Casimir inequalities for the spin-(½, 1) Heisenberg ladder with staggered dimerization

Each cell n ∈ ℤ has spins aₙ and bₙ of lengths ½ and 1 (ħ = 1), and

H = Σₙ [−4 bₙ·aₙ₊₁ + 3 aₙ·bₙ₊₁ + 2 aₙ·bₙ].

Bound the ground-state energy per cell, e, in exact rationals by adding angular momenta.

Bounds and percentage ranges are rounded outwards (lower ends down, upper ends up), but a fraction's decimal after ≈ is rounded to the nearest. The gap and percentages come from the printed bounds.

Averaged over n, let x = ⟨bₙ·aₙ₊₁⟩, y = ⟨aₙ·bₙ₊₁⟩ and z = ⟨aₙ·bₙ⟩, so that e = −4x + 3y + 2z. A block here is two groups of spins, with one coupling inside each and one between them. The pairs in a group of total length A add up to [A(A + 1) − Σs(s + 1)]/2, and groups of lengths A ≥ B have a scalar product in [−B(A + 1), AB]. A block's lowest level is a linear inequality on the means, and a linear program combines these.

Single bonds give x ≤ 1/2, y ≥ −1 and z ≥ −1, so e ≥ −2 − 3 − 2 = −7.

Blocks of three spins:
- a₁·(b₁ + b₂) ≥ −½×(2 + 1), so y + z ≥ −3/2 (the last optimum had −2).
Then e = −4x + y + 2(y + z) ≥ −2 − 1 − 3 = −6. An optimal point is x = 1/2, y = −1, z = −1/2. Such blocks of four, five or six gain nothing in x, y and z alone.

Bring in the uncoupled p = ⟨aₙ·aₙ₊₁⟩, which must cancel in the end:
- With a₁ + b₁ of length ½ or 3/2, −3 a₂·(a₁ + b₁) + a₁·b₁ is at least −3/4 − 1 = −7/4 or −9/4 + 1/2 = −7/4, so −3x + z − 3p ≥ −7/4.
- With a₂ + b₂ of length ½ or 3/2, 3 a₁·(a₂ + b₂) + a₂·b₂ is at least −9/4 − 1 = −13/4 or −15/4 + 1/2 = −13/4, so 3y + z + 3p ≥ −13/4.
Then e = −x + (−3x + z − 3p) + (3y + z + 3p) ≥ −1/2 − 7/4 − 13/4 = −11/2 = −5.5. An optimal point is x = 1/2, y = −5/6, z = −1/2, p = −1/12.

Bring in the uncoupled q = ⟨bₙ·bₙ₊₁⟩, r = ⟨aₙ·aₙ₊₂⟩ and t = ⟨aₙ·bₙ₊₂⟩, which must cancel in the end:
- With a₂ + a₃ + b₃ and a₁ + b₂ of lengths (0, ½), (0, 3/2), (1, ½), (1, 3/2), (2, ½) or (2, 3/2), −2 (a₁ + b₂)·(a₂ + a₃ + b₃) + a₂·a₃ + a₂·b₃ + a₃·b₃ + 2 a₁·b₂ is at least −15/4, −3/4, −15/4, −11/4, −11/4 or −15/4, so −2x + 3y − z − p − 2q − 2r − 2t ≥ −15/4.
- With a₁ + b₂ and a₃ + b₃ of lengths (½, ½), (½, 3/2), (3/2, ½) or (3/2, 3/2), −3 (a₁ + b₂)·(a₃ + b₃) + 3 a₁·b₂ + a₃·b₃ is at least −3/4 − 3 − 1 = −19/4, −9/4 − 3 + 1/2 = −19/4, −9/4 + 3/2 − 1 = −7/4 or −27/4 + 3/2 + 1/2 = −19/4, so −3x + 3y + z − 3q − 3r − 3t ≥ −19/4.
- With a₁ + b₂ + b₃ of length ½, 3/2 or 5/2, 3 a₂·(a₁ + b₂ + b₃) + a₁·b₂ + a₁·b₃ + b₂·b₃ is at least −9/4 − 2 = −17/4, −15/4 − 1/2 = −17/4 or −21/4 + 2 = −13/4, so 4y + 3z + 3p + q + t ≥ −17/4.
- a₁·(b₂ + a₃) ≥ −½×(3/2 + 1), so y + r ≥ −5/4.
Then e = −(103/49)x + (3/49)(−2x + 3y − z − p − 2q − 2r − 2t) + (6/49)(−3x + 3y + z − 3q − 3r − 3t) + (23/49)(−3x + z − 3p) + (24/49)(4y + 3z + 3p + q + t) + (24/49)(y + r) ≥ −103/98 − 45/196 − 57/98 − 23/28 − 102/49 − 30/49 = −527/98 ≈ −5.3776. An optimal point is x = 1/2, y = −95/98, z = −23/98, p = 1/196, q = 3/49, r = −55/196, t = 25/98.

All two-group blocks of up to six among seven consecutive spins (ordered a₁, b₁, a₂, …), with 12 unknowns, give e ≥ −439/82 ≈ −5.3537 from 7 inequalities, a separate certificate that is not printed. The uncoupled p, q, r and t were picked with hindsight, by trying subsets of the means in this program's certificate.

From above, take products of blocks in which two groups at full length are coupled to their least total spin. The projection theorem gives the moments, and a bond between blocks has their product. Periods of 1, 2, 3 and 4 cells were searched.
- Single spins, repeated every four cells: point a₁, b₃, a₄, b₄ up and b₁, a₂, b₂, a₃ down. Then x = 1/2, y = −1/2 and z = (−2×1/2 + 2×1/2)/4 = 0, so e ≤ −7/2 = −3.5.
- Pairs, repeated every four cells: couple b₂ with a₁ to total spin ½, pointing up, so that ⟨a₁·b₂⟩ = −1, ⟨bᶻ₂⟩ = 2/3 and ⟨aᶻ₁⟩ = −1/6; likewise b₄ with a₃, pointing down; point b₃, a₄ up and b₁, a₂ down. Then x = (2×1/2 + 2×1/9)/4 = 11/36, y = (−2×1 − 2×1/2)/4 = −3/4 and z = (2×1/6 − 2×1/3)/4 = −1/12, so e ≤ −131/36 ≈ −3.6389.
- Up to five spins: nothing lower was found.

Numerically, weighted clusters of 10 spins certify e ≥ −4.660 (0.7 s for the best cluster tried), and a matrix-product state of bond dimension 32 certifies e ≤ −4.501 (1 s). The gap between the rational bounds −439/82 (from all two-group blocks) and −131/36 is 1.71, about 38% of |e| ≈ 4.501. By the numerical bounds, the rational lower bound's own error is 40 to 50% of that gap.

The matrix-product state has x = 0.403, y = −0.853, z = −0.165, p = 0.018, q = 0.039, r = −0.210 and t = 0.064 (uncertified). Its excess over −527/98 is the sum of each inequality's slack times its multiplier:

inequality | slack | multiplier | product
x ≤ 1/2 | 0.097 | 103/49 | 0.204
−2x + 3y − z − p − 2q − 2r − 2t ≥ −15/4 | 0.746 | 3/49 | 0.046
−3x + 3y + z − 3q − 3r − 3t ≥ −19/4 | 1.138 | 6/49 | 0.139
−3x + z − 3p ≥ −7/4 | 0.322 | 23/49 | 0.151
4y + 3z + 3p + q + t ≥ −17/4 | 0.500 | 24/49 | 0.245
y + r ≥ −5/4 | 0.187 | 24/49 | 0.092

These products, from the rounded means, add up to 0.877.

With coupling J on the z bonds, e = −4x + 3y + Jz. Leaving out the uncoupled pairs, the inequalities above give:

J | optimal x, y, z | e ≥
0 to 3 | 1/2, −1, −1/2 | −5 − (1/2)J
3 to 16 | 1/2, −1/2, −1 | −7/2 − J